Barta's bound for the XY model on a polyhedron of 12 triangles and 4 hexagons

For 16 spins 1/2, H = Σ (−SᵢˣSⱼˣ − SᵢʸSⱼʸ) over 30 bonds: the path 1–2–…–16, 1–3, 1–4, 2–4, 2–11, 3–15, 5–7, 5–8, 6–8, 7–14, 9–11, 9–12, 10–12, 13–15, 13–16, 14–16. Bound the lowest energy E with total Sᶻ = 0, and the step from E to the lowest energy with Sᶻ = 1.

Bounds are rounded outwards (lower ones down, upper ones up) unless marked “about”, and the stars' minima are rounded down. Errors and the step's range come from the printed bounds.

Every exchange element is −1/2, though the graph has odd loops, so E ≥ min Hψ/ψ for any ψ > 0 on the 12,870 configurations with 8 spins down. If a counts antiparallel bonds, ψ = 1 has Hψ/ψ = −0.5a. As a is at most 22 and averages 30×2×8×8/(16×15) = 16, −11 ≤ E ≤ −8.000.

Take ψ = tᵃ with t = 1.11. Exchanging an antiparallel bond's spins adds −½t^(the change in a) to the diagonal energy. The worst configuration at each a:
a | configurations | down spins of the worst | Hψ/ψ
22 | 24 | {2,3,5,6,9,10,13,14} | −½(8t⁻¹ + 14t⁻²) ≥ −9.285
21 | 120 | {1,3,5,6,9,10,13,14} | −½(2t + 2 + 6t⁻¹ + 11t⁻²) ≥ −9.277
20 | 462 | {1,2,5,7,9,10,13,14} | −½(t² + 3t + 3 + 5t⁻¹ + 8t⁻²) ≥ −9.280
19 | 1176 | {1,3,7,8,9,11,13,14} | −½(2t² + 5t + 3 + 3t⁻¹ + 6t⁻²) ≥ −9.294
18 | 2088 | {1,2,6,7,9,11,13,14} | −½(4t² + 5t + 3 + 3t⁻¹ + 3t⁻²) ≥ −9.308
17 | 2424 | {2,4,5,7,10,11,13,14} | −½(6t² + 6t + 2 + 2t⁻¹ + t⁻²) ≥ −9.334
16 | 1998 | {1,4,5,7,10,12,13,14} | −½(8t² + 8t) ≥ −9.369
15 | 1344 | {1,3,4,5,8,9,12,13} | −½(7t² + 6t + 2) ≥ −8.643
14 | 1104 | {1,4,5,6,8,9,12,13} | −½(8t² + 6t) ≥ −8.259
13 | 840 | {1,3…7,10,12} | −½(2t⁴ + 3t² + 4t + 4) ≥ −7.587
12 | 540 | {1,2,3,6,7,8,9,11} | −½(2t⁴ + 4t² + 4t + 2) ≥ −7.203
11 | 312 | {1,3,4,5,6,8,9,10} | −½(t⁴ + 5t² + 4t + 1) ≥ −6.560
10 | 240 | {1…5,8,9,10} | −½(t⁶ + 4t² + 3t + 1 + t⁻¹) ≥ −6.015
9 | 120 | {1…5,7,8,9} | −½(t⁶ + 2t⁴ + t² + 3t + 1 + t⁻¹) ≥ −5.685
8 | 72 | {1…6,8,9} | −½(t⁶ + t⁴ + 3t² + 2t + 1) ≥ −5.153
4 | 6 | {1…8} | −½(4t⁶) ≥ −3.741
So E ≥ −9.369. Raising t worsens the row a = 16, and lowering it a = 19. Numerically, those values of a hold 8.3% and 23% of the true state's weight.

For comparison, a star of d bonds with Sᶻ = m has its lowest level at −Δ/4 − ½√((d+1)²/4 + (Δ² − 1)m²) if |m| ≤ (d − 1)/2, where Δ = 0 is the zz coupling. Its polarized states, at Δd/4, lie higher. H is half the sum of the stars of 3 and 4 bonds around every site, with the minima −4/4 and −½√(2.5² − 1×0.5²), so E ≥ ½(−4×1 − 12×1.225) = −9.35.

The eigenvector certifies −8.72406 ≤ E ≤ −8.72405. Barta's and Rayleigh's bounds, each optimized, with parameters counted after symmetry and errors relative to that upper end:
  tᵃ (1 parameter): −9.328 (6.9%) and −8.568 (1.8%)
  a factor per bond (3 parameters): −9.145 (4.8%) and −8.682 (0.48%)
  + pairs at distance 2 (5 parameters): −8.996 (3.1%) and −8.713 (0.13%)
  + all pairs (7 parameters): −8.963 (2.7%) and −8.7145 (0.11%)
Rayleigh's best t is about 1.222, and at its unrounded value Barta's bound is about −10.9.

With 7 spins down, such functions give [−8.69, −8.5573]. So by them alone the step lies between −8.69 + 8.7145 = 0.0245 and −8.5573 + 8.963 = 0.4057. That sector's eigenvector certifies [−8.56153, −8.56152], and the two eigenvectors narrow the difference to [0.16252, 0.16254].